N-representability conditions beyond T1 and T2: 7 electrons in 7 orbitals of GaS at 3.80 Å

GaS, with its nuclei 3.80 Å apart along z. We keep 7 electrons in 7 localized ROHF/def2-TZVP orbitals of the doublet, and freeze the other 40. Filled in the mean field: 1 = s(Ga), 2 = px(S), 3 = py(S). Half filled: 4 = pz(S). Empty: 5 = px(Ga), 6 = py(Ga), 7 = pz(Ga).

H = Σ h_pq E_pq + ½ Σ (pq|rs)(E_pq E_rs − δ_qr E_ps), where E_pq = a_p†a_q + b_p†b_q, and a and b annihilate up and down electrons. Our bounds are for this finite model, defined by these rounded integrals, with h_pq = h_qp, (pq|rs) = (qp|rs) = (rs|pq) and all others zero. Repulsion integrals under 2 were replaced by their mean field. All energies are in millihartree.
h11 = −1661, h22 = −2050, h33 = −2050, h44 = −2048, h55 = −1325, h66 = −1325, h77 = −1448, h14 = 58, h17 = −115, h25 = 99, h36 = 99, h47 = −193
(11|11) = 386, (11|22) = 136, (11|33) = 136, (11|44) = 158, (11|55) = 326, (11|66) = 326, (11|77) = 313, (22|22) = 429, (22|33) = 383, (22|44) = 369, (22|55) = 141, (22|66) = 138, (22|77) = 178, (33|33) = 429, (33|44) = 369, (33|55) = 138, (33|66) = 141, (33|77) = 178, (44|44) = 403, (44|55) = 156, (44|66) = 156, (44|77) = 203, (55|55) = 311, (55|66) = 276, (55|77) = 268, (66|66) = 311, (66|77) = 268, (77|77) = 295
(14|14) = 6, (15|15) = 68, (16|16) = 68, (17|17) = 62, (23|23) = 23, (24|24) = 22, (25|25) = 8, (27|27) = 4, (34|34) = 22, (36|36) = 8, (37|37) = 4, (45|45) = 2, (46|46) = 2, (47|47) = 41, (56|56) = 18, (57|57) = 17, (67|67) = 17
(11|14) = 10, (11|17) = −2, (11|25) = 22, (11|36) = 22, (11|47) = −51, (22|14) = −13, (22|17) = 22, (22|25) = −41, (22|36) = −34, (22|47) = 73, (33|14) = −13, (33|17) = 22, (33|25) = −34, (33|36) = −41, (33|47) = 73, (44|14) = −15, (44|17) = 26, (44|25) = −30, (44|36) = −30, (44|47) = 73, (55|14) = 6, (55|17) = 6, (55|25) = 20, (55|36) = 16, (55|47) = −38, (66|14) = 6, (66|17) = 6, (66|25) = 16, (66|36) = 20, (66|47) = −38, (77|17) = 12, (77|25) = 10, (77|36) = 10, (77|47) = −31
(12|15) = 7, (13|16) = 7, (14|17) = −18, (14|25) = 2, (14|36) = 2, (14|47) = −3, (15|24) = −2, (15|27) = 2, (15|45) = 2, (15|57) = 4, (16|34) = −2, (16|37) = 2, (16|46) = 2, (16|67) = 4, (23|26) = −3, (23|35) = −3, (24|27) = 7, (24|45) = −2, (24|57) = −3, (25|36) = 7, (25|47) = −15, (26|56) = 2, (27|45) = −2, (27|57) = 2, (34|37) = 7, (34|46) = −2, (34|67) = −3, (35|56) = 2, (36|47) = −15, (37|46) = −2, (37|67) = 2, (45|57) = −4, (46|67) = −4

We want a narrow window on the energy E of the lowest doublet. What should we reach for if even the three-index conditions T1 and T2 aren't enough? The variational 2-RDM (two-electron reduced density matrix) lower bound, or bootstrap, is a semidefinite program. Its unknowns are the one- and two-body moments (expectation values), and it minimizes ⟨H⟩ under conditions that the true state meets. The moments that it finds, the minimizer, need not be those of any state. They can be taken real, and averaged over spin rotations and the changes of orbitals' signs that leave H unchanged. For an open shell, averaging over rotations makes the program smaller but the bound weaker. We start with the sum rules ⟨N⟩ = 7, ⟨E_pq N⟩ = 7⟨E_pq⟩ and ⟨S²⟩ = ¾, and with ⟨O†O⟩ ≥ 0 for every O that removes two electrons (the P condition), adds two (Q) or moves one (G). Once we have added the three-index conditions, we set a target for the gap. At each step we try several further conditions, and keep the cheapest that meets the target, or else the cheapest that gains at least three quarters as much as the best.

For orbital 1, say, α1 = a1†a1, β1 = b1†b1, α1′ = 1 − α1, n1 = E11, m1 = 2 − n1, S1 is its spin, and z1 and s1 project on zero and single occupation. A configuration lists the number of electrons in each orbital. The upper bound comes from a trial state, here an equal mixture of the two degenerate lowest doublet eigenvectors, at −8054.858. Its main configurations, with their weights rounded down, are 2212000 44.1%, 2122000 44.1%, 2211001 2.7%, 2121001 2.7%, 2210002 0.85%, 2120002 0.85%. Numbers are computed in floating point unless they are called proved. Proved bounds are rounded outwards. Unproved energies and gains can be off by 1 in their last digit, as we round them so that they add up. Working uses the printed numbers, an expectation value given without working uses the unrounded moments, and a 0 may be a small number rounded.

P, Q and G give −8076.125, which leaves a gap of 21.267. We show a few of the moments, rounded, in units of 10⁻³. We mostly pick ones that differ a lot from the trial state's, or that a test below depends on.
moment | meaning | trial state | minimizer
n5 | electrons in px(Ga) | 31 | 107
n6 | electrons in py(Ga) | 31 | 107
z1 | s(Ga) empty | 27 | 45
m1n5 | holes in s(Ga) times electrons in px(Ga) | 45 | 94
m1n7 | holes in s(Ga) times electrons in pz(Ga) | 26 | 118
S1·S6 | spin correlation of s(Ga) and py(Ga) | 0 | 5
E74 | an electron from pz(S) to pz(Ga) | −221 | −32
Against the trial state, the minimizer changes the terms of H that move no electrons by +12.25. Among the others, it saves most on moving an electron from pz(S) to pz(Ga) (−12.04), then a pair from s(Ga) to pz(Ga) (−5.40), then an electron from px(S) to px(Ga) (−4.89).

Erdahl's T1 condition is ⟨O†O + OO†⟩ ≥ 0 for any sum O of products of three annihilators. The three-body terms cancel. T2 is like T1, but for products of a creator followed by two annihilators. The negative eigenvalues of the whole T1 matrix, over spin orbitals, add up to −483 in those units, with most weight on products of the orbitals 157 (10%), 167 (10%), 125 (9%) and 136 (9%). Those of T2 add up to −1453, led by 7†47 (6%), 1†17 (4%), 4†15 (4%) and 4†16 (4%).

To find the numbered tests, we scan thousands of simple inequalities at the minimizer, and pick a few that it breaks, favouring short ones with a large estimated gain.

(1) X = α5 + β6 + β7 − α1′ takes integer values, so X(X − 1) ≥ 0.
⟨½X(X − 1)⟩ = ⟨α1′ − α1′α5 − α1′β6 − α1′β7 + α5β6 + α5β7 + β6β7⟩ = 46 − 22 − 25 − 31 + 4 + 8 + 6 = −14, which is impossible. The trial state gives 3.2.

(2) W = S1·S4 − 3 S1·S6 vanishes unless s(Ga) has an unpaired electron. If only orbital 4 has one too, W ≥ −¾, and if only 6 has, W ≥ −¾. If both have, W is −½ in the quartet and ½ ± ½√13 in the doublets. So, rounding down, W ≥ −(11/8) s1.
⟨(11/8) s1 + S1·S4 − 3 S1·S6⟩ = (11/8)(3) + (−7) − 3(5) ≈ −17.9, which is impossible. The trial state gives 0.9.

T2′ extends T2 by letting each of its two squares add its own single annihilators, on any of the same orbitals, to O.
Adding all of T1, which costs 6958, leaves 17.897. Adding all of T2′ as well, which costs 74781, leaves 8.446.

Step 1. Together they give −8063.304, which leaves a gap of 8.446. We set a target of 0.3. The unit is now 10⁻⁴.
moment | meaning | trial state | minimizer
m4 | holes in pz(S) | 1037 | 2095
S2·S5 | spin correlation of px(S) and px(Ga) | −29 | −403
S3·S6 | spin correlation of py(S) and py(Ga) | −29 | −403
E52 | an electron from px(S) to px(Ga) | −432 | 206
E74 | an electron from pz(S) to pz(Ga) | −2207 | −470
Against the trial state, the minimizer changes the terms of H that move no electrons by +23.94. Among the others, it saves most on moving an electron from pz(S) to pz(Ga) (−21.80), then an electron from px(S) to px(Ga) (−6.64), then an electron from py(S) to py(Ga) (−6.64).

We can ask that a few orbitals have a positive reduced density matrix, with only the electron numbers and spins that the other orbitals can complete. Its higher moments are new unknowns, shared with any other condition on those orbitals. Three-positivity is ⟨O†O⟩ ≥ 0 for every O with terms of degree one and three, with the three-body moments as new unknowns.
A condition's cost is its number of Lagrange multipliers: one for an equation or inequality, and r(r + 1)/2 for each spin block with r rows, which makes 3724 for P, Q and G. Its least eigenvalue is that of its matrix at the current minimizer, in the moments' units, with a row for each distinct product of operators. Its gain is the rise in the bound when we add it and solve again. A density matrix has a row for each allowed state. Higher moments are chosen to make the least eigenvalue as large as possible, even where kept conditions share them.
To search for good orbitals for a type and size of condition, we find its least eigenvalue on up to 20 sets, and try those where it is lowest.
condition | cost | least eigenvalue | gain
density matrix of {1,2,5} | 105 | −2.0 | 0.133
density matrix of {1,2,3,6} | 943 | −0.54 | 0.144
density matrix of {1,2,4,5} | 943 | −0.53 | 0.163
density matrix of {1,3,4,6} | 943 | −0.53 | 0.163
three-positivity on {1,2,4,7} | 5732 | −13 | 0.268
three-positivity on {1,2,3,4,7} | 21330 | −17 | 0.310
three-positivity on {1,4,5,6,7} | 21330 | −21 | 2.556
We keep three-positivity on {1,4,5,6,7}, and the gap falls to 5.890.

Step 2.
moment | meaning | trial state | minimizer
n5 | electrons in px(Ga) | 311 | 870
S2·S5 | spin correlation of px(S) and px(Ga) | −29 | −361
S3·S6 | spin correlation of py(S) and py(Ga) | −29 | −361
E52 | an electron from px(S) to px(Ga) | −432 | −70
E74 | an electron from pz(S) to pz(Ga) | −2207 | −1022

The Brillouin conditions are ⟨[H, E_pq]⟩ = 0, which holds in any eigenstate.
condition | cost | least eigenvalue | gain
Brillouin conditions | 21 | – | 0.714
density matrix of {1,3,6} | 105 | −1.9 | 0.184
density matrix of {1,2,4,5} | 943 | −0.55 | 0.253
density matrix of {1,3,4,6} | 943 | −0.55 | 0.253
density matrix of {1,3,6,7} | 943 | −0.50 | 0.349
three-positivity on {1,2,4,5} | 5732 | −11 | 0.203
three-positivity on {1,2,3,4,7} | 21330 | −2.9 | 0.012
three-positivity on {1,2,3,5,6} | 21330 | −22 | 0.965
three-positivity on {1,2,4,5,7} | 21330 | −13 | 1.214
The last addition has raised the gain of the density matrix of {1,2,4,5} from 0.163 to 0.253. We keep three-positivity on {1,2,4,5,7}, and the gap falls to 4.676.

Step 3.
moment | meaning | trial state | minimizer
m2 | holes in px(S) | 5088 | 6096
n6 | electrons in py(Ga) | 311 | 996
S3·S6 | spin correlation of py(S) and py(Ga) | −29 | −446
E63 | an electron from py(S) to py(Ga) | −432 | 101
E74 | an electron from pz(S) to pz(Ga) | −2207 | −1102

condition | cost | least eigenvalue | gain
density matrix of {1,3,6} | 105 | −2.3 | 0.255
density matrix of {1,3,5,6} | 943 | −0.60 | 0.699
density matrix of {2,3,4,7} | 943 | −0.21 | 0.107
density matrix of {3,4,6,7} | 943 | −0.22 | 0.414
three-positivity on {1,2,3,6} | 5732 | −13 | 0.213
three-positivity on {1,2,3,4,6} | 21330 | −15 | 0.264
three-positivity on {1,2,3,5,6} | 21330 | −22 | 1.058
We keep three-positivity on {1,2,3,5,6}, and the gap falls to 3.618.

Step 4.
moment | meaning | trial state | minimizer
m4 | holes in pz(S) | 1037 | 1511
n6 | electrons in py(Ga) | 311 | 675
S3·S6 | spin correlation of py(S) and py(Ga) | −29 | −221
E63 | an electron from py(S) to py(Ga) | −432 | −396
E74 | an electron from pz(S) to pz(Ga) | −2207 | −1734
Against the trial state, the minimizer changes the terms of H that move no electrons by +10.95. Among the others, it saves most on moving an electron from pz(S) to pz(Ga) (−6.56), then an electron from py(S) to py(Ga) (−4.38), then an electron from px(S) to px(Ga) (−2.46).

condition | cost | least eigenvalue | gain
density matrix of {2,3,6} | 105 | −0.19 | 0.018
density matrix of {1,3,4,6} | 943 | −0.12 | 0.117
density matrix of {1,3,5,6} | 943 | 0 | 0.114
density matrix of {2,3,4,6} | 943 | −0.07 | 0.040
density matrix of {3,4,6,7} | 943 | −0.20 | 0.593
three-positivity on {3,4,6,7} | 5732 | −4.4 | 0.487
three-positivity on {1,3,5,6,7} | 21330 | −4.2 | 0.493
three-positivity on {3,4,5,6,7} | 21330 | −4.4 | 0.494
The last addition has cut the gain of the density matrix of {1,3,5,6} from 0.699 to 0.114. We keep the density matrix of {3,4,6,7}, and the gap falls to 3.025.

We stop here, at our limit of four steps.

These four additions cost 64933, and fall short of the target. Leaving out each addition in turn would lose 3.761, 1.411, 1.237 and 0.593. With our additions but without T2′, the gap would be 5.448.

For the member of the multiplet with Sz = S, which S₊ annihilates, instead of the average over rotations, P, Q and G alone would cost 10675 and leave an energy gap of 16.626.

For the conditions that we kept, the Lagrange multipliers write H as a constant plus terms with nonnegative expectation values (a sum-of-squares certificate, too long to print). Rounding them and the trial state, checking in exact arithmetic and rounding the result outwards proves −8057.884 ≤ E ≤ −8054.858.
Evaluating the certificate in the trial state shows where the remaining gap is, rounded so as to add up: 0.002 in P, 0.037 in Q, 1.322 in all of T2′, 0.745 in three-positivity on {1,4,5,6,7}, 0.304 in three-positivity on {1,2,4,5,7}, 0.368 in three-positivity on {1,2,3,5,6} and 0.247 in the density matrix of {3,4,6,7}. The other conditions have under 0.001 each.